Weighted clusters for the spin-1 bilinear-biquadratic model on the pendant-spin simple cubic lattice, J = (1, 1), b = 1.5

Spins 1 sit on the infinite simple cubic lattice with one extra site hanging from every site. Its 3D cell has two sites (A, B), and A(1,0,0) is A shifted by (1,0,0) cells. Each cell's four bonds form two symmetry classes:
class 1, J₁ = 1: A–A(1,0,0), A–A(0,1,0), A–A(0,0,1) (making a connected net)
class 2, J₂ = 1: A–B (to the pendant sites, making dimers)
H = Σ J [Sᵢ·Sⱼ + b (Sᵢ·Sⱼ)²] counts each bond once, with b = 1.5 and ħ = 1. Bound the ground-state energy per site, e.

Bounds are rounded outwards (lower ones down, upper ones up), and a tiny safety margin can shift even round values. Unless stated otherwise, gaps and percentages come from the printed numbers.

Let c₁, c₂ be the means of ⟨S·S⟩ over each class and q₁, q₂ those of ⟨(S·S)²⟩ over each class. Then e = 1.5 c₁ + 0.5 c₂ + 2.25 q₁ + 0.75 q₂. One bond has S·S = −2, −1, 1 at total spin 0, 1, 2, with levels 4, 0.5, 2.5. Term by term, e ≥ 2 × 0.5 = 1.0000.

Any state bounds e from above. These repeat a unit along the given cell vectors, perhaps with commuting or disjoint gates on top, so that interval arithmetic can evaluate them on the infinite lattice.
optimized unit | repeated by | e ≤
four unentangled spins | (1,1,0) (1,0,1) (0,1,1) | 3 + 10⁻⁶
one 8-site cluster | (1,0,1) (1,0,−1) (0,2,0) | 2.6407
one 8-site cluster joined by two 3-site gates | (1,0,1) (1,0,−1) (0,2,0) | 2.6174

For Anderson's cluster bound, spread one cell's total couplings, 3 for c₁, 1 for c₂, 4.5 for q₁ and 1.5 for q₂, over the matching terms in a cluster, to make an operator W. Averaged over its symmetry copies, ⟨W⟩ = 2e in the ground state, so e ≥ λ/2 for its lowest eigenvalue λ. The weights can be tuned, and other terms added with weights that cancel over equivalent places, since neither changes that average. These are six of 27 clusters tried with tuned weights, each the best trade-off of bound and simplicity in its size range, except V, picked as a weaker contrast:
I, A with three of its seven neighbours: A, A(−1,0,0), A(1,0,0), B
II, a class-1 square with one of its 20 neighbours: A, A(1,0,0), A(1,1,0), A(0,1,0), B(0,1,0)
III, A with six of its seven neighbours: A, A(−1,0,0), B, A(0,1,0), A(0,−1,0), A(0,0,1), A(0,0,−1)
IV, A with its seven neighbours: A, B, A(1,0,0), A(−1,0,0), A(0,1,0), A(0,−1,0), A(0,0,1), A(0,0,−1)
V, a class-1 bond with two of its twelve neighbours and four further sites: A, A(1,0,0), A(−1,0,0), A(2,0,0), A(−2,0,0), A(3,0,0), B(−2,0,0), B(3,0,0)
VI, A with its seven neighbours and two further sites: A, A(−1,0,0), A(1,0,0), B, A(0,1,0), A(0,−1,0), A(0,0,1), A(0,0,−1), B(1,0,0), B(−1,0,0)

The table has certified lower bounds on e, with the number of free weights in brackets. The gap is from a row's best bound to the best trial state's energy, relative to 1.3826, that state's depth below the infinite-temperature energy 4.
cluster | sites | bonds by class | equal weights | tuned weights | added pair terms | added four-site terms | gap | seconds
I | 4 | 2+1 | 1.6073 | none free | none free | none free | 73% | <0.1
II | 5 | 4+1 | 1.8155 | 1.8159 (2) | 1.8584 (4) | none free | 55% | 0.1
III | 7 | 5+1 | 2.1999 | 2.1999 (2) | 2.1999 (6) | 2.1999 (15) | 30% | 0.1
IV | 8 | 6+1 | 2.2607 | none free | none free | none free | 26% | <0.1
V | 8 | 5+2 | 1.5331 | 1.5379 (4) | 1.5442 (8) | 1.5445 (14) | 78% | 0.7
VI | 10 | 6+3 | 2.2287 | 2.3249 (4) | 2.3743 (12) | not run | 18% | 9
On VI, tuned weights close 25% of the gap from 2.2287 and added pair terms 13%. The 7 sites of III beat the 8 of V by 0.6554.

Number the sites of VI from 1 to 10. Each row's terms share its weight evenly.
for | terms | equal weight | mean in a ground state of that W | tuned weight
c₁ | 1–2, 1–3 | 1 | −0.215 | 1.1
c₁ | 1–5, 1–6, 1–7, 1–8 | 2 | −0.381 | 1.9
c₂ | 1–4 | 1/3 | −0.139 | 0.7
c₂ | 2–10, 3–9 | 2/3 | −0.971 | 0.3
q₁ | 1–2, 1–3 | 1.5 | 1.026 | 2.3
q₁ | 1–5, 1–6, 1–7, 1–8 | 3 | 1.025 | 2.2
q₂ | 1–4 | 0.5 | 1.028 | 1.2
q₂ | 2–10, 3–9 | 1 | 1.000 | 0.3
Equal weights let c₂ be −0.971 on 2–10 but −0.139 on the equivalent 1–4. Tuning gives these two terms the weights 0.15 and 0.70, and both means become −0.846 in a mixture of the tuned W's lowest states. For total Sᶻ = 0, 1, 2, 3, 4, W's lowest levels are 4.6477, 4.6477, 4.6753, 4.6889, 4.7567, and no other sector goes below the least of them. With these rounded weights, interval Cholesky factorization proves W ≥ 4.6476, so e ≥ 2.3238. The table's 2.3249 comes from a separate certificate, with the weights tuned to seven decimals.

That optimum still tells apart operators that the lattice makes equivalent. Added terms equalize the sets (a) and (b) in turn, each the best of up to four tried, using four of the eight further free weights.
set | added terms | mean just before its turn | weight
(a) | S·S on 1–9, 1–10 | 0.017 | 0.362
(a) | S·S on 2–4, 3–4 | −0.110 | −0.105
(a) | S·S on 4–5, 4–6, 4–7, 4–8 | −0.260 | −0.257
(b) | (S·S)² on 1–9, 1–10 | 1.344 | 0.256
(b) | (S·S)² on 2–4, 3–4 | 1.276 | −0.066
(b) | (S·S)² on 4–5, 4–6, 4–7, 4–8 | 1.011 | −0.19
The eight earlier weights are now 0.951, 2.049, 0.915, 0.085, 1.92, 2.58, 1.278, 0.222. With this rounding, W ≥ 4.7422, so e ≥ 2.3711, a gain of 0.0473. With unrounded weights, the two steps bring 50% and 50% of the gain. The table's 2.3743 comes from a separate certificate, with all twelve free weights tuned to seven decimals.

The best lower bound is the table's entry for VI with added pair terms, whose certificate isn't printed. So 2.3743 ≤ e ≤ 2.6174, which is 0.3826 to 0.6257 below the unentangled state's 3.
uncertified mean | optimum of cluster VI | best trial state | difference × coefficient in e
c₁ | −0.2154 | −0.0792 | 0.2043
c₂ | −0.7097 | −0.7713 | −0.0308
q₁ | 1.0195 | 1.0531 | 0.0756
q₂ | 1.0113 | 1.0030 | −0.0062
The last column adds up to 0.2429, which differs from cluster VI's gap of 0.2431 owing to rounding.

Reusing cluster IV, without added terms, at other values of b gives these bounds, beside its uncertified means:
b | e ≥ | c₁ | c₂ | q₁ | q₂
0 | −2.3118 | −1.10 | −1.34 | 2.10 | 2.41
0.5 | −0.2001 | −1.08 | −1.22 | 2.01 | 2.07
1 | 1.2499 | −0.32 | −1.00 | 1.15 | 1.00
2 | 3.2662 | −0.17 | −1.00 | 1.01 | 1.00
2.5 | 4.2696 | −0.16 | −1.00 | 1.00 | 1.00
3.5 | 6.2735 | −0.16 | −1.00 | 1.00 | 1.00
Used as a trial state at another b, the original ground state has energy e + (1.5 q₁ + 0.5 q₂)(b − 1.5), which can't be below that row's bound. Since e ≤ 2.6174, b = 1 gives 1.5 q₁ + 0.5 q₂ ≤ (1.2499 − 2.6174)/(−0.5) ≤ 2.735.